Three-index inequalities that P, Q and G leave violated

Example 1: nitrosyl chloride with its O–N bond stretched to 1.30 Å, in 6-31G

Nitrosyl chloride (ClNO, SMILES O=NCl), with its O–N bond stretched from 1.16 to 1.30 Å. Its nuclei are fixed at these points, in Å:
O −0.379 −1.587 0
N 0.543 −0.67 0
Cl −0.045 1.023 0
We keep 18 electrons in 24 localized RHF/6-31G orbitals, and freeze 14 core electrons. Filled in Hartree–Fock: 1 = s(O), 2 = p(O), 3 = σ(O–N), 4 = πz(O–N), 5 = sp(N), 6 = σ(N–Cl), 7 = s(Cl), 8 = pz(Cl), 9 = p(Cl). Empty: 10 = σ*(O–N), 11 = πz*(O–N), 12 = σ*(N–Cl). Outer (empty, and beyond the valence shells): 13–16 = s, px, py, pz on O; 17–20 = s, px, py, pz on N; 21–24 = s, px, py, pz on Cl.

H is the Hamiltonian in these orbitals, defined by its integrals rounded to doubles, and E₀ is its lowest singlet energy, in this finite basis and not the continuum. Energies are in millihartree, measured from the Hartree–Fock energy, rounded to −588.54652 hartree. Hartree–Fock means the solution that our iterations reach, which need not be the lowest. Bounds are proved, rounding errors included, and other numbers are only computed. The bounds are rounded outwards, and the windows between them come from the printed numbers. A solve can stop short of its optimum, usually by under 0.1 millihartree, so two solves of the same program can differ slightly.

A lower bound L comes from a semidefinite program that writes H − L as a sum of squares, plus terms that vanish at this electron number and spin. The P, Q and G conditions supply the squares O†O in which O is a sum of terms a_p a_q (P), of terms a†_p a†_q (Q), or of terms a†_p a_q and a constant (G). The T2′ condition supplies (C + u)†(C + u) + (C + v)(C + v)†, whose three-body parts cancel. Here C is a sum of cubic terms a†_p a_q a_r, and u and v are sums of single annihilators. The T1 condition supplies C†C + CC† with C a sum of terms a_p a_q a_r. For a singlet, T1 and T2′ each split by the spin of C, into a doublet and a quartet part. The quartet part of T2′ has no u or v, so it is plain T2. The dual program minimizes the energy over one- and two-electron density matrices that give the vanishing terms a zero mean and no allowed square a negative one. No real state need have these relaxed density matrices. A square's mean is a quadratic form in its coefficients, so each condition says that this form's matrix has no negative eigenvalue. To write it, we normal-order the terms with respect to Hartree–Fock, and count distinct products of spin-orbital operators as orthonormal.

An upper bound comes from a trial state, for which we try two or more choices of orbitals and starting point, suggested by a rough solve with the whole T2′ doublet, and keep the most promising. Apart from the bound, we compute the state's second-order perturbation correction, from a random sample of its terms if there are too many to sum.

A selected-CI trial state of about 2 million determinants in localized orbitals gives E₀ ≤ −344.7, and second-order perturbation theory would lower its energy by 1.8. P, Q and G give E₀ ≥ −437.3, so the window between the bounds is 92.6 wide.

We show by hand that no state has the relaxed density matrices of P, Q and G. Any C that is cubic in creators and annihilators has {C†, C} = C†C + CC† ≥ 0, and this anticommutator is at most a two-electron operator. To find short C that violate it, we take the terms that weigh most in the lowest eigenvectors of the T1 and T2 matrices, up to 900 for each spin and symmetry, and run a beam search over sums of up to four of them. Here are a few, picked for both violation and variety, with their coefficients rounded to integers. Spin orbitals are written as an orbital's number and a spin, n is a†a, and means are in thousandths. Everything is real, so ⟨{B†, A}⟩ = ⟨{A†, B}⟩.

Inequality 1 is of type T1, on 4 = πz(O–N), 11 = πz*(O–N) and 16 = outer pz(O).
Let C = a16↑ a11↑ a4↑.
{C†, C} = 1 − n4↑ − n11↑ − n16↑ + n4↑ n11↑ + n4↑ n16↑ + n11↑ n16↑
operator | trial state | relaxed
n4↑ | 936.8 | 930.5
n11↑ | 76.1 | 129.6
n16↑ | 4.2 | 6.5
n4↑ n11↑ | 20.7 | 62.8
n4↑ n16↑ | 0.7 | 0.6
n11↑ n16↑ | 0.1 | 0.7
At the relaxed density matrices:
⟨{C†, C}⟩ = 1000 − 930.5 − 129.6 − 6.5 + 62.8 + 0.6 + 0.7 = −2.5
That is negative, where the trial state gives 4.4. Imposing T1 on this triple of orbitals, with every choice of spins, raises the lower bound by 0.13.

Inequality 2 is of type T2, on 9 = p(Cl), 11 = πz*(O–N) and 22 = outer px(Cl).
Let C = a†11↓ a22↑ a9↑.
{C†, C} = n11↓ + n9↑ n22↑ − n9↑ n11↓ − n11↓ n22↑
operator | trial state | relaxed
n11↓ | 76.1 | 129.6
n9↑ n22↑ | 0.7 | 0.6
n9↑ n11↓ | 75.3 | 126.2
n11↓ n22↑ | 0.5 | 5.8
At the relaxed density matrices:
⟨{C†, C}⟩ = 129.6 + 0.6 − 126.2 − 5.8 = −1.8
That is negative, where the trial state gives 1.0. Imposing T2′ on this triple of orbitals, with every choice of spins and any u and v, raises the lower bound by less than 0.01.

Inequality 3 is of type T1, on 4 = πz(O–N), 11 = πz*(O–N) and 16 = outer pz(O).
Let A = a16↑ a4↑ a11↓ and B = a16↑ a11↑ a4↓.
{A†, A} = 1 − n4↑ − n16↑ − n11↓ + n4↑ n16↑ + n4↑ n11↓ + n11↓ n16↑
{B†, B} = 1 − n11↑ − n16↑ − n4↓ + n11↑ n16↑ + n4↓ n11↑ + n4↓ n16↑
{A†, B} = a†4↑ a†11↓ a4↓ a11↑
operator | trial state | relaxed
n4↑ | 936.80 | 930.53
n16↑ | 4.23 | 6.50
n11↓ | 76.08 | 129.65
n4↑ n16↑ | 0.71 | 0.65
n4↑ n11↓ | 33.56 | 74.59
n11↓ n16↑ | 0.85 | 2.60
a†4↑ a†11↓ a4↓ a11↑ | 12.88 | 11.76
n11↑ | 76.08 | 129.65
n4↓ | 936.80 | 930.53
n11↑ n16↑ | 0.12 | 0.73
n4↓ n11↑ | 33.56 | 74.59
n4↓ n16↑ | 2.99 | 3.23
At the relaxed density matrices:
⟨{A†, A}⟩ = 1000 − 930.53 − 6.50 − 129.65 + 0.65 + 74.59 + 2.60 = 11.16
⟨{B†, B}⟩ = 1000 − 129.65 − 6.50 − 930.53 + 0.73 + 74.59 + 3.23 = 11.87
⟨{A†, B}⟩ = 11.76
Take C = A − B. Then ⟨{C†, C}⟩ = 11.16 + 11.87 − 2·11.76 = −0.49.
That is negative, where the trial state gives 11.81. Imposing T1 on these triples of orbitals, with every choice of spins, raises the lower bound by 0.13.

Inequality 4 is of type T2, on 4 = πz(O–N), 8 = pz(Cl), 9 = p(Cl) and 11 = πz*(O–N).
Let A = a†9↓ a11↑ a4↑ and B = a†9↓ a11↑ a8↑.
{A†, A} = n9↓ + n4↑ n11↑ − n4↑ n9↓ − n9↓ n11↑
{B†, B} = n9↓ + n8↑ n11↑ − n8↑ n9↓ − n9↓ n11↑
{A†, B} = n11↑ a†4↑ a8↑ − n9↓ a†4↑ a8↑
operator | trial state | relaxed
n9↓ | 992.84 | 984.08
n4↑ n11↑ | 20.68 | 62.83
n4↑ n9↓ | 930.17 | 920.71
n9↓ n11↑ | 75.30 | 126.23
n11↑ a†4↑ a8↑ | 5.64 | 9.08
n9↓ a†4↑ a8↑ | 6.70 | 10.43
n8↑ n11↑ | 62.93 | 100.51
n8↑ n9↓ | 975.04 | 953.78
At the relaxed density matrices:
⟨{A†, A}⟩ = 984.08 + 62.83 − 920.71 − 126.23 = −0.03
⟨{B†, B}⟩ = 984.08 + 100.51 − 953.78 − 126.23 = 4.58
⟨{A†, B}⟩ = 9.08 − 10.43 = −1.35
Take C = 3A + B. Then ⟨{C†, C}⟩ = −9·0.03 + 4.58 − 6·1.35 = −3.79.
That is negative, where the trial state gives 71.52. Imposing T2′ on these triples of orbitals, with every choice of spins and any u and v, raises the lower bound by less than 0.01.

Inequality 5 is of type T1, on 2 = p(O), 5 = sp(N), 6 = σ(N–Cl), 7 = s(Cl) and 12 = σ*(N–Cl).
Let A = a12↑ a6↑ a2↑, B = a12↑ a5↑ a2↑ and D = a12↑ a7↑ a2↑.
{A†, A} = 1 − n2↑ − n6↑ − n12↑ + n2↑ n6↑ + n2↑ n12↑ + n6↑ n12↑
{B†, B} = 1 − n2↑ − n5↑ − n12↑ + n2↑ n5↑ + n2↑ n12↑ + n5↑ n12↑
{D†, D} = 1 − n2↑ − n7↑ − n12↑ + n2↑ n7↑ + n2↑ n12↑ + n7↑ n12↑
{A†, B} = −a†6↑ a5↑ + n2↑ a†6↑ a5↑ + n12↑ a†6↑ a5↑
{A†, D} = −a†6↑ a7↑ + n2↑ a†6↑ a7↑ + n12↑ a†6↑ a7↑
{B†, D} = −a†5↑ a7↑ + n2↑ a†5↑ a7↑ + n12↑ a†5↑ a7↑
operator | trial state | relaxed
n2↑ | 973.53 | 941.08
n6↑ | 968.20 | 954.59
n12↑ | 55.07 | 75.15
n2↑ n6↑ | 942.13 | 903.87
n2↑ n12↑ | 37.66 | 37.93
n6↑ n12↑ | 27.53 | 36.24
a†6↑ a5↑ | 9.57 | 22.11
n2↑ a†6↑ a5↑ | 9.52 | 23.58
n12↑ a†6↑ a5↑ | 8.61 | 12.35
a†6↑ a7↑ | 7.50 | 10.56
n2↑ a†6↑ a7↑ | 7.39 | 9.01
n12↑ a†6↑ a7↑ | 6.51 | 9.48
n5↑ | 979.91 | 954.44
n2↑ n5↑ | 954.16 | 902.88
n5↑ n12↑ | 48.25 | 55.19
a†5↑ a7↑ | −0.76 | −2.78
n2↑ a†5↑ a7↑ | −0.78 | −3.79
n12↑ a†5↑ a7↑ | −1.29 | −1.13
n7↑ | 993.58 | 990.11
n2↑ n7↑ | 967.27 | 934.63
n7↑ n12↑ | 52.09 | 67.77
At the relaxed density matrices:
⟨{A†, A}⟩ = 1000 − 941.08 − 954.59 − 75.15 + 903.87 + 37.93 + 36.24 = 7.22
⟨{B†, B}⟩ = 1000 − 941.08 − 954.44 − 75.15 + 902.88 + 37.93 + 55.19 = 25.33
⟨{D†, D}⟩ = 1000 − 941.08 − 990.11 − 75.15 + 934.63 + 37.93 + 67.77 = 33.99
⟨{A†, B}⟩ = −22.11 + 23.58 + 12.35 = 13.82
⟨{A†, D}⟩ = −10.56 + 9.01 + 9.48 = 7.93
⟨{B†, D}⟩ = 2.78 − 3.79 − 1.13 = −2.14
Take C = 4A − 2B − D. Then ⟨{C†, C}⟩ = 16·7.22 + 4·25.33 + 33.99 − 16·13.82 − 8·7.93 − 4·2.14 = −42.29.
That is negative, where the trial state gives 136.00. Imposing T1 on these triples of orbitals, with every choice of spins, raises the lower bound by 0.01.

Inequality 6 is of type T1, on 4 = πz(O–N), 5 = sp(N), 11 = πz*(O–N), 12 = σ*(N–Cl) and 16 = outer pz(O).
Let A = a11↑ a4↑ a16↓, B = a16↑ a11↑ a4↓, D = a16↑ a4↑ a11↓ and F = a12↑ a5↑ a16↓.
{A†, A} = 1 − n4↑ − n11↑ − n16↓ + n4↑ n11↑ + n4↑ n16↓ + n11↑ n16↓
{B†, B} = 1 − n11↑ − n16↑ − n4↓ + n11↑ n16↑ + n4↓ n11↑ + n4↓ n16↑
{D†, D} = 1 − n4↑ − n16↑ − n11↓ + n4↑ n16↑ + n4↑ n11↓ + n11↓ n16↑
{F†, F} = 1 − n5↑ − n12↑ − n16↓ + n5↑ n12↑ + n5↑ n16↓ + n12↑ n16↓
{A†, B} = −a†4↑ a†16↓ a4↓ a16↑
{A†, D} = a†11↑ a†16↓ a11↓ a16↑
{A†, F} = a†4↑ a†11↑ a12↑ a5↑
{B†, D} = a†11↑ a†4↓ a11↓ a4↑
{B†, F} = 0
{D†, F} = 0
operator | trial state | relaxed
n4↑ | 936.80 | 930.53
n11↑ | 76.08 | 129.65
n16↓ | 4.23 | 6.50
n4↑ n11↑ | 20.68 | 62.83
n4↑ n16↓ | 2.99 | 3.23
n11↑ n16↓ | 0.85 | 2.60
a†4↑ a†16↓ a4↓ a16↑ | 2.28 | 2.58
a†11↑ a†16↓ a11↓ a16↑ | 0.74 | 1.87
a†4↑ a†11↑ a12↑ a5↑ | 0.72 | 2.12
n16↑ | 4.23 | 6.50
n4↓ | 936.80 | 930.53
n11↑ n16↑ | 0.12 | 0.73
n4↓ n11↑ | 33.56 | 74.59
n4↓ n16↑ | 2.99 | 3.23
a†11↑ a†4↓ a11↓ a4↑ | 12.88 | 11.76
n11↓ | 76.08 | 129.65
n4↑ n16↑ | 0.71 | 0.65
n4↑ n11↓ | 33.56 | 74.59
n11↓ n16↑ | 0.85 | 2.60
n5↑ | 979.91 | 954.44
n12↑ | 55.07 | 75.15
n5↑ n12↑ | 48.25 | 55.19
n5↑ n16↓ | 4.07 | 4.07
n12↑ n16↓ | 0.43 | 4.36
At the relaxed density matrices:
⟨{A†, A}⟩ = 1000 − 930.53 − 129.65 − 6.50 + 62.83 + 3.23 + 2.60 = 1.98
⟨{B†, B}⟩ = 1000 − 129.65 − 6.50 − 930.53 + 0.73 + 74.59 + 3.23 = 11.87
⟨{D†, D}⟩ = 1000 − 930.53 − 6.50 − 129.65 + 0.65 + 74.59 + 2.60 = 11.16
⟨{F†, F}⟩ = 1000 − 954.44 − 75.15 − 6.50 + 55.19 + 4.07 + 4.36 = 27.53
⟨{A†, B}⟩ = −2.58
⟨{A†, D}⟩ = 1.87
⟨{A†, F}⟩ = 2.12
⟨{B†, D}⟩ = 11.76
Take C = 8A + 8B − 8D − F. Then ⟨{C†, C}⟩ = 64·1.98 + 64·11.87 + 64·11.16 + 27.53 − 128·2.58 − 128·1.87 − 16·2.12 − 128·11.76 = −480.63.
That is negative, where the trial state gives 845.54. Imposing T1 on these triples of orbitals, with every choice of spins, raises the lower bound by 0.15.

Now we try longer operators. For each condition below we find the lowest eigenvector of its whole matrix at the relaxed density matrices of P, Q and G. We rank its cubic terms by their squared coefficient times their diagonal element's height above that eigenvalue. We take the highest, with every choice of spins on the same orbitals, and impose the condition on those alone, with any u and v for T2′. The eigenvalues are those of that smaller matrix, in thousandths. A negative eigenvalue is a violation, and any above −0.05 is shown as 0.

T1 quartet:
cubic terms | lowest eigenvalue | fifth | E₀ ≥ | gain
10 | −2.5 | 0 | −437.3 | 0.0
30 | −5.3 | 0 | −437.1 | 0.2
100 | −7.4 | −0.4 | −436.9 | 0.4
300 | −8.2 | −2.5 | −436.1 | 1.2
2024 (all) | −8.3 | −5.4 | −428.9 | 8.4

T2 quartet:
cubic terms | lowest eigenvalue | fifth | E₀ ≥ | gain
10 | −2.3 | 0 | −437.3 | 0.0
30 | −7.3 | 0 | −437.0 | 0.3
100 | −10.4 | 0 | −436.4 | 0.9
300 | −12.4 | −4.4 | −435.0 | 2.3
1000 | −13.5 | −7.3 | −430.5 | 6.8
6624 (all) | −13.7 | −10.3 | −408.7 | 28.6

T2′ doublet:
cubic terms | lowest eigenvalue | fifth | E₀ ≥ | gain
16 | 0 | 0 | −437.3 | 0.0
45 | −6.6 | 0 | −437.0 | 0.3
146 | −22.2 | −0.2 | −435.4 | 1.9
455 | −32.5 | −6.7 | −429.5 | 7.8
1422 | −38.5 | −15.7 | −409.1 | 28.2
4129 | −41.2 | −26.2 | −374.4 | 62.9
13824 (all) | −41.5 | −32.1 | −351.0 | 86.3

Example 2: beryllium difluoride with its F1–Be and Be–F3 bonds stretched to 1.55 Å, in 6-31G

The definitions and methods carry over from above, with every symbol now referring to this example.

Beryllium difluoride (BeF₂, SMILES F[Be]F, with its heavy atoms numbered from the left), with its F1–Be and Be–F3 bonds stretched from 1.37 to 1.55 Å. Its nuclei are fixed at these points, in Å:
F1 0 0 1.55
Be 0 0 0
F3 0 0 −1.55
We keep 16 electrons in 24 localized RHF/6-31G orbitals, and freeze 6 core electrons. Filled in Hartree–Fock: 1 = sp(F1), 2 = px(F1), 3 = py(F1), 4 = σ(F1–Be), 5 = σ(Be–F3), 6 = sp(F3), 7 = px(F3), 8 = py(F3). Empty: 9 = s(Be), 10 = px(Be), 11 = py(Be), 12 = pz(Be). Outer (empty, and beyond the valence shells): 13–16 = s, px, py, pz on F1; 17–20 = s, px, py, pz on Be; 21–24 = s, px, py, pz on F3.

Energies are in millihartree, measured from the Hartree–Fock energy, rounded to −213.60652 hartree.

A selected-CI trial state of about 2 million determinants in natural orbitals gives E₀ ≤ −285.4, and second-order perturbation theory would lower its energy by 0.34. P, Q and G give E₀ ≥ −319.7, so the window between the bounds is 34.3 wide.

Inequality 1 is of type T1, on 5 = σ(Be–F3), 6 = sp(F3), 7 = px(F3), 8 = py(F3), 22 = outer px(F3) and 23 = outer py(F3).
Let A = a22↑ a7↑ a5↑, B = a23↑ a8↑ a5↑, D = a22↑ a7↑ a6↑ and F = a23↑ a8↑ a6↑.
{A†, A} = 1 − n5↑ − n7↑ − n22↑ + n5↑ n7↑ + n5↑ n22↑ + n7↑ n22↑
{B†, B} = 1 − n5↑ − n8↑ − n23↑ + n5↑ n8↑ + n5↑ n23↑ + n8↑ n23↑
{D†, D} = 1 − n6↑ − n7↑ − n22↑ + n6↑ n7↑ + n6↑ n22↑ + n7↑ n22↑
{F†, F} = 1 − n6↑ − n8↑ − n23↑ + n6↑ n8↑ + n6↑ n23↑ + n8↑ n23↑
{A†, B} = a†7↑ a†22↑ a23↑ a8↑
{A†, D} = −a†5↑ a6↑ + n7↑ a†5↑ a6↑ + n22↑ a†5↑ a6↑
{A†, F} = 0
{B†, D} = 0
{B†, F} = −a†5↑ a6↑ + n8↑ a†5↑ a6↑ + n23↑ a†5↑ a6↑
{D†, F} = a†7↑ a†22↑ a23↑ a8↑
operator | trial state | relaxed
n5↑ | 988.85 | 986.37
n7↑ | 987.65 | 982.17
n22↑ | 6.73 | 7.12
n5↑ n7↑ | 977.41 | 970.21
n5↑ n22↑ | 6.06 | 5.65
n7↑ n22↑ | 0.53 | 0.24
a†7↑ a†22↑ a23↑ a8↑ | −0.08 | 0.21
a†5↑ a6↑ | 5.01 | 6.36
n7↑ a†5↑ a6↑ | 4.44 | 6.24
n22↑ a†5↑ a6↑ | 0.17 | −0.35
n8↑ | 987.65 | 982.17
n23↑ | 6.73 | 7.12
n5↑ n8↑ | 977.41 | 970.21
n5↑ n23↑ | 6.06 | 5.65
n8↑ n23↑ | 0.53 | 0.24
n8↑ a†5↑ a6↑ | 4.44 | 6.24
n23↑ a†5↑ a6↑ | 0.17 | −0.35
n6↑ | 991.44 | 988.96
n6↑ n7↑ | 979.92 | 972.76
n6↑ n22↑ | 6.09 | 5.76
n6↑ n8↑ | 979.92 | 972.76
n6↑ n23↑ | 6.09 | 5.76
At the relaxed density matrices:
⟨{A†, A}⟩ = 1000 − 986.37 − 982.17 − 7.12 + 970.21 + 5.65 + 0.24 = 0.44
⟨{B†, B}⟩ = 1000 − 986.37 − 982.17 − 7.12 + 970.21 + 5.65 + 0.24 = 0.44
⟨{D†, D}⟩ = 1000 − 988.96 − 982.17 − 7.12 + 972.76 + 5.76 + 0.24 = 0.51
⟨{F†, F}⟩ = 1000 − 988.96 − 982.17 − 7.12 + 972.76 + 5.76 + 0.24 = 0.51
⟨{A†, B}⟩ = 0.21
⟨{A†, D}⟩ = −6.36 + 6.24 − 0.35 = −0.47
⟨{B†, F}⟩ = −6.36 + 6.24 − 0.35 = −0.47
⟨{D†, F}⟩ = 0.21
Take C = A − B + D − F. Then ⟨{C†, C}⟩ = 0.44 + 0.44 + 0.51 + 0.51 − 2·0.21 − 2·0.47 − 2·0.47 − 2·0.21 = −0.82.
That is negative, where the trial state gives 1.70. Imposing T1 on these triples of orbitals, with every choice of spins, raises the lower bound by 0.01.

Inequality 2 is of type T1, on 1 = sp(F1), 4 = σ(F1–Be), 9 = s(Be), 13 = outer s(F1), 16 = outer pz(F1) and 20 = outer pz(Be).
Let A = a16↑ a4↑ a1↑, B = a13↑ a4↑ a1↑, D = a20↑ a4↑ a1↑ and F = a9↑ a4↑ a1↑.
{A†, A} = 1 − n1↑ − n4↑ − n16↑ + n1↑ n4↑ + n1↑ n16↑ + n4↑ n16↑
{B†, B} = 1 − n1↑ − n4↑ − n13↑ + n1↑ n4↑ + n1↑ n13↑ + n4↑ n13↑
{D†, D} = 1 − n1↑ − n4↑ − n20↑ + n1↑ n4↑ + n1↑ n20↑ + n4↑ n20↑
{F†, F} = 1 − n1↑ − n4↑ − n9↑ + n1↑ n4↑ + n1↑ n9↑ + n4↑ n9↑
{A†, B} = −a†16↑ a13↑ + n1↑ a†16↑ a13↑ + n4↑ a†16↑ a13↑
{A†, D} = −a†16↑ a20↑ + n1↑ a†16↑ a20↑ + n4↑ a†16↑ a20↑
{A†, F} = −a†16↑ a9↑ + n1↑ a†16↑ a9↑ + n4↑ a†16↑ a9↑
{B†, D} = −a†13↑ a20↑ + n1↑ a†13↑ a20↑ + n4↑ a†13↑ a20↑
{B†, F} = −a†13↑ a9↑ + n1↑ a†13↑ a9↑ + n4↑ a†13↑ a9↑
{D†, F} = −a†20↑ a9↑ + n1↑ a†20↑ a9↑ + n4↑ a†20↑ a9↑
operator | trial state | relaxed
n1↑ | 991.44 | 988.96
n4↑ | 988.86 | 986.37
n16↑ | 5.30 | 5.82
n1↑ n4↑ | 980.62 | 977.01
n1↑ n16↑ | 1.96 | 1.55
n4↑ n16↑ | 3.35 | 2.91
a†16↑ a13↑ | 1.65 | 1.94
n1↑ a†16↑ a13↑ | −0.79 | −1.00
n4↑ a†16↑ a13↑ | 2.42 | 2.41
a†16↑ a20↑ | 2.37 | 2.47
n1↑ a†16↑ a20↑ | 0.99 | 0.76
n4↑ a†16↑ a20↑ | 1.36 | 1.20
a†16↑ a9↑ | −3.89 | −4.15
n1↑ a†16↑ a9↑ | −2.50 | −2.49
n4↑ a†16↑ a9↑ | −1.46 | −1.34
n13↑ | 2.97 | 3.76
n1↑ n13↑ | 0.99 | 0.97
n4↑ n13↑ | 2.30 | 2.29
a†13↑ a20↑ | 0.71 | 0.87
n1↑ a†13↑ a20↑ | −0.31 | −0.42
n4↑ a†13↑ a20↑ | 1.09 | 1.07
a†13↑ a9↑ | 0.63 | 0.32
n1↑ a†13↑ a9↑ | 1.58 | 1.47
n4↑ a†13↑ a9↑ | −0.46 | −0.80
n20↑ | 3.08 | 3.85
n1↑ n20↑ | 2.24 | 2.30
n4↑ n20↑ | 2.35 | 2.56
a†20↑ a9↑ | 0.00 | 0.00
n1↑ a†20↑ a9↑ | 0.95 | 1.45
n4↑ a†20↑ a9↑ | 1.59 | 1.85
n9↑ | 11.71 | 20.88
n1↑ n9↑ | 10.32 | 17.09
n4↑ n9↑ | 7.54 | 14.07
At the relaxed density matrices:
⟨{A†, A}⟩ = 1000 − 988.96 − 986.37 − 5.82 + 977.01 + 1.55 + 2.91 = 0.32
⟨{B†, B}⟩ = 1000 − 988.96 − 986.37 − 3.76 + 977.01 + 0.97 + 2.29 = 1.18
⟨{D†, D}⟩ = 1000 − 988.96 − 986.37 − 3.85 + 977.01 + 2.30 + 2.56 = 2.69
⟨{F†, F}⟩ = 1000 − 988.96 − 986.37 − 20.88 + 977.01 + 17.09 + 14.07 = 11.96
⟨{A†, B}⟩ = −1.94 − 1.00 + 2.41 = −0.53
⟨{A†, D}⟩ = −2.47 + 0.76 + 1.20 = −0.51
⟨{A†, F}⟩ = 4.15 − 2.49 − 1.34 = 0.32
⟨{B†, D}⟩ = −0.87 − 0.42 + 1.07 = −0.22
⟨{B†, F}⟩ = −0.32 + 1.47 − 0.80 = 0.35
⟨{D†, F}⟩ = 0.00 + 1.45 + 1.85 = 3.30
Take C = 6A + 3B + 2D − F. Then ⟨{C†, C}⟩ = 36·0.32 + 9·1.18 + 4·2.69 + 11.96 − 36·0.53 − 24·0.51 − 12·0.32 − 12·0.22 − 6·0.35 − 4·3.30 = −8.24.
That is negative, where the trial state gives 18.81. Imposing T1 on these triples of orbitals, with every choice of spins, raises the lower bound by less than 0.01.

Inequality 3 is of type T1, on 5 = σ(Be–F3), 6 = sp(F3), 7 = px(F3), 20 = outer pz(Be), 21 = outer s(F3), 22 = outer px(F3) and 24 = outer pz(F3).
Let A = a24↑ a6↑ a5↑, B = a21↑ a6↑ a5↑, D = a22↑ a7↑ a6↑ and F = a20↑ a6↑ a5↑.
{A†, A} = 1 − n5↑ − n6↑ − n24↑ + n5↑ n6↑ + n5↑ n24↑ + n6↑ n24↑
{B†, B} = 1 − n5↑ − n6↑ − n21↑ + n5↑ n6↑ + n5↑ n21↑ + n6↑ n21↑
{D†, D} = 1 − n6↑ − n7↑ − n22↑ + n6↑ n7↑ + n6↑ n22↑ + n7↑ n22↑
{F†, F} = 1 − n5↑ − n6↑ − n20↑ + n5↑ n6↑ + n5↑ n20↑ + n6↑ n20↑
{A†, B} = −a†24↑ a21↑ + n5↑ a†24↑ a21↑ + n6↑ a†24↑ a21↑
{A†, D} = −a†5↑ a†24↑ a22↑ a7↑
{A†, F} = −a†24↑ a20↑ + n5↑ a†24↑ a20↑ + n6↑ a†24↑ a20↑
{B†, D} = −a†5↑ a†21↑ a22↑ a7↑
{B†, F} = −a†21↑ a20↑ + n5↑ a†21↑ a20↑ + n6↑ a†21↑ a20↑
{D†, F} = −a†7↑ a†22↑ a20↑ a5↑
operator | trial state | relaxed
n5↑ | 988.85 | 986.37
n6↑ | 991.44 | 988.96
n24↑ | 5.30 | 5.82
n5↑ n6↑ | 980.61 | 977.01
n5↑ n24↑ | 3.35 | 2.91
n6↑ n24↑ | 1.96 | 1.55
a†24↑ a21↑ | −1.65 | −1.94
n5↑ a†24↑ a21↑ | −2.42 | −2.41
n6↑ a†24↑ a21↑ | 0.79 | 1.00
a†5↑ a†24↑ a22↑ a7↑ | −0.03 | 0.16
a†24↑ a20↑ | 2.37 | 2.47
n5↑ a†24↑ a20↑ | 1.36 | 1.20
n6↑ a†24↑ a20↑ | 0.99 | 0.76
n21↑ | 2.97 | 3.76
n5↑ n21↑ | 2.30 | 2.29
n6↑ n21↑ | 0.99 | 0.97
a†5↑ a†21↑ a22↑ a7↑ | −0.17 | −0.28
a†21↑ a20↑ | −0.71 | −0.87
n5↑ a†21↑ a20↑ | −1.09 | −1.07
n6↑ a†21↑ a20↑ | 0.31 | 0.42
n7↑ | 987.65 | 982.17
n22↑ | 6.73 | 7.12
n6↑ n7↑ | 979.92 | 972.76
n6↑ n22↑ | 6.09 | 5.76
n7↑ n22↑ | 0.53 | 0.24
a†7↑ a†22↑ a20↑ a5↑ | 0.00 | 0.08
n20↑ | 3.08 | 3.85
n5↑ n20↑ | 2.35 | 2.56
n6↑ n20↑ | 2.24 | 2.30
At the relaxed density matrices:
⟨{A†, A}⟩ = 1000 − 986.37 − 988.96 − 5.82 + 977.01 + 2.91 + 1.55 = 0.32
⟨{B†, B}⟩ = 1000 − 986.37 − 988.96 − 3.76 + 977.01 + 2.29 + 0.97 = 1.18
⟨{D†, D}⟩ = 1000 − 988.96 − 982.17 − 7.12 + 972.76 + 5.76 + 0.24 = 0.51
⟨{F†, F}⟩ = 1000 − 986.37 − 988.96 − 3.85 + 977.01 + 2.56 + 2.30 = 2.69
⟨{A†, B}⟩ = 1.94 − 2.41 + 1.00 = 0.53
⟨{A†, D}⟩ = −0.16
⟨{A†, F}⟩ = −2.47 + 1.20 + 0.76 = −0.51
⟨{B†, D}⟩ = 0.28
⟨{B†, F}⟩ = 0.87 − 1.07 + 0.42 = 0.22
⟨{D†, F}⟩ = −0.08
Take C = 4A − 2B + 2D + F. Then ⟨{C†, C}⟩ = 16·0.32 + 4·1.18 + 4·0.51 + 2.69 − 16·0.53 − 16·0.16 − 8·0.51 − 8·0.28 − 4·0.22 − 4·0.08 = −3.99.
That is negative, where the trial state gives 11.47. Imposing T1 on these triples of orbitals, with every choice of spins, raises the lower bound by less than 0.01.

Now we try longer operators.

T1 doublet:
cubic terms | lowest eigenvalue | fifth | E₀ ≥ | gain
14 | 0 | 0 | −319.7 | 0.0
43 | −0.1 | 0 | −319.7 | 0.0
146 | −1.6 | −0.4 | −319.5 | 0.2
409 | −3.3 | −1.7 | −317.4 | 2.3
4600 (all) | −3.6 | −3.4 | −308.9 | 10.8

T1 quartet:
cubic terms | lowest eigenvalue | fifth | E₀ ≥ | gain
10 | −0.1 | 0 | −319.7 | 0.0
30 | −0.5 | 0 | −319.7 | 0.0
100 | −1.2 | 0 | −319.5 | 0.2
2024 (all) | −1.5 | −1.4 | −316.3 | 3.4

T2 quartet:
cubic terms | lowest eigenvalue | fifth | E₀ ≥ | gain
10 | 0 | 0 | −319.7 | 0.0
30 | 0 | 0 | −319.7 | 0.0
100 | −1.2 | 0 | −319.4 | 0.3
300 | −2.4 | −0.7 | −317.8 | 1.9
1000 | −3.2 | −2.0 | −312.9 | 6.8
6624 (all) | −3.3 | −3.0 | −306.5 | 13.2

T2′ doublet:
cubic terms | lowest eigenvalue | fifth | E₀ ≥ | gain
14 | 0 | 0 | −319.7 | 0.0
44 | 0 | 0 | −319.7 | 0.0
138 | −4.3 | 0 | −319.6 | 0.1
398 | −10.7 | −2.3 | −318.3 | 1.4
1284 | −13.7 | −5.5 | −309.3 | 10.4
13824 (all) | −14.0 | −13.5 | −287.0 | 32.7

Example 3: beryllium difluoride with its Be–F3 bond stretched to 3.45 Å, in 6-31G

The definitions and methods carry over from above, with every symbol now referring to this example.

Beryllium difluoride (BeF₂, SMILES F[Be]F, with its heavy atoms numbered from the left), with its Be–F3 bond stretched from 1.37 to 3.45 Å. Its nuclei are fixed at these points, in Å:
F1 0 0 2.221
Be 0 0 0.851
F3 0 0 −2.599
We keep 16 electrons in 24 localized RHF/6-31G orbitals, and freeze 6 core electrons. Filled in Hartree–Fock: 1 = sp(F1), 2 = px(F1), 3 = py(F1), 4 = σ(F1–Be), 5 = σ(Be–F3), 6 = s(F3), 7 = px(F3), 8 = py(F3). Empty: 9 = σ*(F1–Be), 10 = px(Be), 11 = py(Be), 12 = σ*(Be–F3). Outer (empty, and beyond the valence shells): 13–16 = s, px, py, pz on F1; 17–20 = s, px, py, pz on Be; 21–24 = s, px, py, pz on F3.

Energies are in millihartree, measured from the Hartree–Fock energy, rounded to −213.32896 hartree.

A selected-CI trial state of about 500,000 determinants in natural orbitals gives E₀ ≤ −353.4, and second-order perturbation theory would lower its energy by 0.47. P, Q and G give E₀ ≥ −399.4, so the window between the bounds is 46.0 wide.

Inequality 1 is of type T1, on 3 = py(F1), 7 = px(F3) and 15 = outer py(F1).
Let C = a15↑ a7↑ a3↑.
{C†, C} = 1 − n3↑ − n7↑ − n15↑ + n3↑ n7↑ + n3↑ n15↑ + n7↑ n15↑
operator | trial state | relaxed
n3↑ | 986.27 | 978.48
n7↑ | 991.83 | 909.76
n15↑ | 6.04 | 6.64
n3↑ n7↑ | 978.20 | 888.56
n3↑ n15↑ | 0.44 | 0.20
n7↑ n15↑ | 5.99 | 5.55
At the relaxed density matrices:
⟨{C†, C}⟩ = 1000 − 978.48 − 909.76 − 6.64 + 888.56 + 0.20 + 5.55 = −0.57
That is negative, where the trial state gives 0.49. Imposing T1 on this triple of orbitals, with every choice of spins, raises the lower bound by less than 0.01.

Inequality 2 is of type T1, on 2 = px(F1), 8 = py(F3) and 14 = outer px(F1).
Let C = a14↑ a8↑ a2↑.
{C†, C} = 1 − n2↑ − n8↑ − n14↑ + n2↑ n8↑ + n2↑ n14↑ + n8↑ n14↑
operator | trial state | relaxed
n2↑ | 986.27 | 978.48
n8↑ | 991.83 | 909.72
n14↑ | 6.04 | 6.64
n2↑ n8↑ | 978.20 | 888.52
n2↑ n14↑ | 0.44 | 0.20
n8↑ n14↑ | 5.99 | 5.55
At the relaxed density matrices:
⟨{C†, C}⟩ = 1000 − 978.48 − 909.72 − 6.64 + 888.52 + 0.20 + 5.55 = −0.57
That is negative, where the trial state gives 0.49. Imposing T1 on this triple of orbitals, with every choice of spins, raises the lower bound by less than 0.01.

Inequality 3 is of type T2, on 5 = σ(Be–F3), 7 = px(F3), 12 = σ*(Be–F3) and 22 = outer px(F3).
Let A = a†12↓ a22↑ a7↑ and B = a†5↓ a22↑ a7↑.
{A†, A} = n12↓ + n7↑ n22↑ − n7↑ n12↓ − n12↓ n22↑
{B†, B} = n5↓ + n7↑ n22↑ − n5↓ n7↑ − n5↓ n22↑
{A†, B} = a†5↓ a12↓ − n7↑ a†5↓ a12↓ − n22↑ a†5↓ a12↓
operator | trial state | relaxed
n12↓ | 333.2 | 393.5
n7↑ n22↑ | 0.5 | 0.4
n7↑ n12↓ | 330.1 | 379.4
n12↓ n22↑ | 3.0 | 5.0
a†5↓ a12↓ | 95.4 | −22.0
n7↑ a†5↓ a12↓ | 94.7 | 8.8
n22↑ a†5↓ a12↓ | 0.8 | −0.4
n5↓ | 655.6 | 756.4
n5↓ n7↑ | 651.2 | 681.3
n5↓ n22↑ | 4.2 | 5.1
At the relaxed density matrices:
⟨{A†, A}⟩ = 393.5 + 0.4 − 379.4 − 5.0 = 9.5
⟨{B†, B}⟩ = 756.4 + 0.4 − 681.3 − 5.1 = 70.4
⟨{A†, B}⟩ = −22.0 − 8.8 + 0.4 = −30.4
Take C = 2A + B. Then ⟨{C†, C}⟩ = 4·9.5 + 70.4 − 4·30.4 = −13.2.
That is negative, where the trial state gives 2.7. Imposing T2′ on these triples of orbitals, with every choice of spins and any u and v, raises the lower bound by 0.07.

Inequality 4 is of type T1, on 5 = σ(Be–F3), 7 = px(F3), 12 = σ*(Be–F3) and 22 = outer px(F3).
Let A = a22↑ a7↑ a5↓, B = a22↑ a7↑ a12↓ and D = a7↑ a5↑ a22↓.
{A†, A} = 1 − n7↑ − n22↑ − n5↓ + n7↑ n22↑ + n5↓ n7↑ + n5↓ n22↑
{B†, B} = 1 − n7↑ − n22↑ − n12↓ + n7↑ n22↑ + n7↑ n12↓ + n12↓ n22↑
{D†, D} = 1 − n5↑ − n7↑ − n22↓ + n5↑ n7↑ + n5↑ n22↓ + n7↑ n22↓
{A†, B} = −a†5↓ a12↓ + n7↑ a†5↓ a12↓ + n22↑ a†5↓ a12↓
{A†, D} = −a†22↑ a†5↓ a22↓ a5↑
{B†, D} = −a†22↑ a†12↓ a22↓ a5↑
operator | trial state | relaxed
n7↑ | 991.83 | 909.76
n22↑ | 7.76 | 8.87
n5↓ | 655.56 | 756.38
n7↑ n22↑ | 0.47 | 0.37
n5↓ n7↑ | 651.24 | 681.34
n5↓ n22↑ | 4.19 | 5.06
a†5↓ a12↓ | 95.41 | −22.05
n7↑ a†5↓ a12↓ | 94.67 | 8.83
n22↑ a†5↓ a12↓ | 0.79 | −0.45
a†22↑ a†5↓ a22↓ a5↑ | −0.39 | −1.25
n12↓ | 333.22 | 393.49
n7↑ n12↓ | 330.10 | 379.41
n12↓ n22↑ | 2.99 | 4.96
a†22↑ a†12↓ a22↓ a5↑ | 0.17 | 0.74
n5↑ | 655.56 | 756.38
n22↓ | 7.76 | 8.87
n5↑ n7↑ | 650.63 | 667.87
n5↑ n22↓ | 4.19 | 5.06
n7↑ n22↓ | 5.08 | 4.57
At the relaxed density matrices:
⟨{A†, A}⟩ = 1000 − 909.76 − 8.87 − 756.38 + 0.37 + 681.34 + 5.06 = 11.76
⟨{B†, B}⟩ = 1000 − 909.76 − 8.87 − 393.49 + 0.37 + 379.41 + 4.96 = 72.62
⟨{D†, D}⟩ = 1000 − 756.38 − 909.76 − 8.87 + 667.87 + 5.06 + 4.57 = 2.49
⟨{A†, B}⟩ = 22.05 + 8.83 − 0.45 = 30.43
⟨{A†, D}⟩ = 1.25
⟨{B†, D}⟩ = −0.74
Take C = 5A − 2B − 2D. Then ⟨{C†, C}⟩ = 25·11.76 + 4·72.62 + 4·2.49 − 20·30.43 − 20·1.25 − 8·0.74 = −45.08.
That is negative, where the trial state gives 30.59. Imposing T1 on these triples of orbitals, with every choice of spins, raises the lower bound by 0.08.

Inequality 5 is of type T2, on 3 = py(F1), 10 = px(Be), 11 = py(Be), 14 = outer px(F1) and 15 = outer py(F1).
Let A = a†10↑ a15↑ a3↑, B = a†14↑ a11↑ a3↑ and D = a†10↑ a11↑ a3↑.
{A†, A} = n10↑ − n3↑ n10↑ + n3↑ n15↑ − n10↑ n15↑
{B†, B} = n14↑ + n3↑ n11↑ − n3↑ n14↑ − n11↑ n14↑
{D†, D} = n10↑ − n3↑ n10↑ + n3↑ n11↑ − n10↑ n11↑
{A†, B} = −a†14↑ a†15↑ a11↑ a10↑
{A†, D} = n3↑ a†15↑ a11↑ − n10↑ a†15↑ a11↑
{B†, D} = a†10↑ a14↑ − n3↑ a†10↑ a14↑ − n11↑ a†10↑ a14↑
operator | trial state | relaxed
n10↑ | 7.74 | 12.59
n3↑ n10↑ | 6.88 | 10.77
n3↑ n15↑ | 0.44 | 0.20
n10↑ n15↑ | 0.22 | 1.75
a†14↑ a†15↑ a11↑ a10↑ | 0.44 | 0.65
n3↑ a†15↑ a11↑ | 0.23 | 0.08
n10↑ a†15↑ a11↑ | 0.33 | 1.22
n14↑ | 6.04 | 6.64
n3↑ n11↑ | 1.20 | 0.73
n3↑ n14↑ | 5.30 | 5.64
n11↑ n14↑ | 0.22 | 1.75
a†10↑ a14↑ | 5.12 | 5.67
n3↑ a†10↑ a14↑ | 4.43 | 4.86
n11↑ a†10↑ a14↑ | 0.33 | 1.22
n10↑ n11↑ | 0.57 | 1.82
At the relaxed density matrices:
⟨{A†, A}⟩ = 12.59 − 10.77 + 0.20 − 1.75 = 0.27
⟨{B†, B}⟩ = 6.64 + 0.73 − 5.64 − 1.75 = −0.02
⟨{D†, D}⟩ = 12.59 − 10.77 + 0.73 − 1.82 = 0.73
⟨{A†, B}⟩ = −0.65
⟨{A†, D}⟩ = 0.08 − 1.22 = −1.14
⟨{B†, D}⟩ = 5.67 − 4.86 − 1.22 = −0.41
Take C = A + B + D. Then ⟨{C†, C}⟩ = 0.27 − 0.02 + 0.73 − 2·0.65 − 2·1.14 − 2·0.41 = −3.42.
That is negative, where the trial state gives 3.93. Imposing T2′ on these triples of orbitals, with every choice of spins and any u and v, raises the lower bound by 0.06.

Inequality 6 is of type T2, on 1 = sp(F1), 5 = σ(Be–F3), 6 = s(F3), 8 = py(F3), 12 = σ*(Be–F3), 21 = outer s(F3) and 23 = outer py(F3).
Let A = a†12↓ a23↑ a8↑, B = a†5↓ a23↑ a8↑, D = a†12↓ a21↑ a6↑ and F = a†1↓ a23↑ a8↑.
{A†, A} = n12↓ + n8↑ n23↑ − n8↑ n12↓ − n12↓ n23↑
{B†, B} = n5↓ + n8↑ n23↑ − n5↓ n8↑ − n5↓ n23↑
{D†, D} = n12↓ + n6↑ n21↑ − n6↑ n12↓ − n12↓ n21↑
{F†, F} = n1↓ + n8↑ n23↑ − n1↓ n8↑ − n1↓ n23↑
{A†, B} = a†5↓ a12↓ − n8↑ a†5↓ a12↓ − n23↑ a†5↓ a12↓
{A†, D} = a†8↑ a†23↑ a21↑ a6↑
{A†, F} = a†1↓ a12↓ − n8↑ a†1↓ a12↓ − n23↑ a†1↓ a12↓
{B†, D} = 0
{B†, F} = a†1↓ a5↓ − n8↑ a†1↓ a5↓ − n23↑ a†1↓ a5↓
{D†, F} = 0
operator | trial state | relaxed
n12↓ | 333.22 | 393.49
n8↑ n23↑ | 0.47 | 0.37
n8↑ n12↓ | 330.10 | 379.40
n12↓ n23↑ | 2.99 | 4.96
a†5↓ a12↓ | 95.41 | −22.05
n8↑ a†5↓ a12↓ | 94.67 | 8.85
n23↑ a†5↓ a12↓ | 0.79 | −0.45
a†8↑ a†23↑ a21↑ a6↑ | −0.32 | −0.79
a†1↓ a12↓ | −3.01 | −15.44
n8↑ a†1↓ a12↓ | −2.98 | −13.93
n23↑ a†1↓ a12↓ | −0.02 | 1.11
n5↓ | 655.56 | 756.38
n5↓ n8↑ | 651.24 | 681.31
n5↓ n23↑ | 4.19 | 5.06
a†1↓ a5↓ | −4.86 | −7.00
n8↑ a†1↓ a5↓ | −4.80 | −6.36
n23↑ a†1↓ a5↓ | −0.05 | 0.20
n6↑ n21↑ | 1.14 | 1.87
n6↑ n12↓ | 330.51 | 391.56
n12↓ n21↑ | 1.69 | 2.51
n1↓ | 991.25 | 987.25
n1↓ n8↑ | 983.14 | 899.05
n1↓ n23↑ | 7.70 | 8.36
At the relaxed density matrices:
⟨{A†, A}⟩ = 393.49 + 0.37 − 379.40 − 4.96 = 9.50
⟨{B†, B}⟩ = 756.38 + 0.37 − 681.31 − 5.06 = 70.38
⟨{D†, D}⟩ = 393.49 + 1.87 − 391.56 − 2.51 = 1.29
⟨{F†, F}⟩ = 987.25 + 0.37 − 899.05 − 8.36 = 80.21
⟨{A†, B}⟩ = −22.05 − 8.85 + 0.45 = −30.45
⟨{A†, D}⟩ = −0.79
⟨{A†, F}⟩ = −15.44 + 13.93 − 1.11 = −2.62
⟨{B†, F}⟩ = −7.00 + 6.36 − 0.20 = −0.84
Take C = 15A + 6B + 3D + F. Then ⟨{C†, C}⟩ = 225·9.50 + 36·70.38 + 9·1.29 + 80.21 − 180·30.45 − 90·0.79 − 30·2.62 − 12·0.84 = −877.78.
That is negative, where the trial state gives 138.70. Imposing T2′ on these triples of orbitals, with every choice of spins and any u and v, raises the lower bound by 0.10.

Now we try longer operators.

T1 doublet:
cubic terms | lowest eigenvalue | fifth | E₀ ≥ | gain
13 | −0.2 | 0 | −399.4 | 0.0
38 | −3.7 | 0 | −399.3 | 0.1
132 | −5.1 | 0 | −399.1 | 0.3
394 | −5.7 | −1.5 | −398.6 | 0.8
4600 (all) | −5.9 | −4.6 | −385.7 | 13.7

T1 quartet:
cubic terms | lowest eigenvalue | fifth | E₀ ≥ | gain
10 | −4.0 | 0 | −399.3 | 0.1
30 | −4.5 | 0 | −399.2 | 0.2
100 | −4.8 | −1.2 | −398.9 | 0.5
2024 (all) | −4.9 | −3.3 | −394.5 | 4.9

T2 quartet:
cubic terms | lowest eigenvalue | fifth | E₀ ≥ | gain
10 | −1.2 | 0 | −399.4 | 0.0
30 | −3.5 | 0 | −399.3 | 0.1
100 | −6.3 | 0 | −399.0 | 0.4
300 | −7.4 | −1.5 | −398.0 | 1.4
1000 | −7.7 | −2.7 | −394.3 | 5.1
6624 (all) | −7.7 | −4.4 | −384.2 | 15.2

T2′ doublet:
cubic terms | lowest eigenvalue | fifth | E₀ ≥ | gain
18 | 0 | 0 | −399.4 | 0.0
50 | 0 | 0 | −399.4 | 0.0
138 | −2.5 | 0 | −399.3 | 0.1
419 | −8.8 | −3.3 | −395.0 | 4.4
1336 | −12.3 | −6.8 | −381.6 | 17.8
13824 (all) | −12.8 | −9.9 | −359.3 | 40.1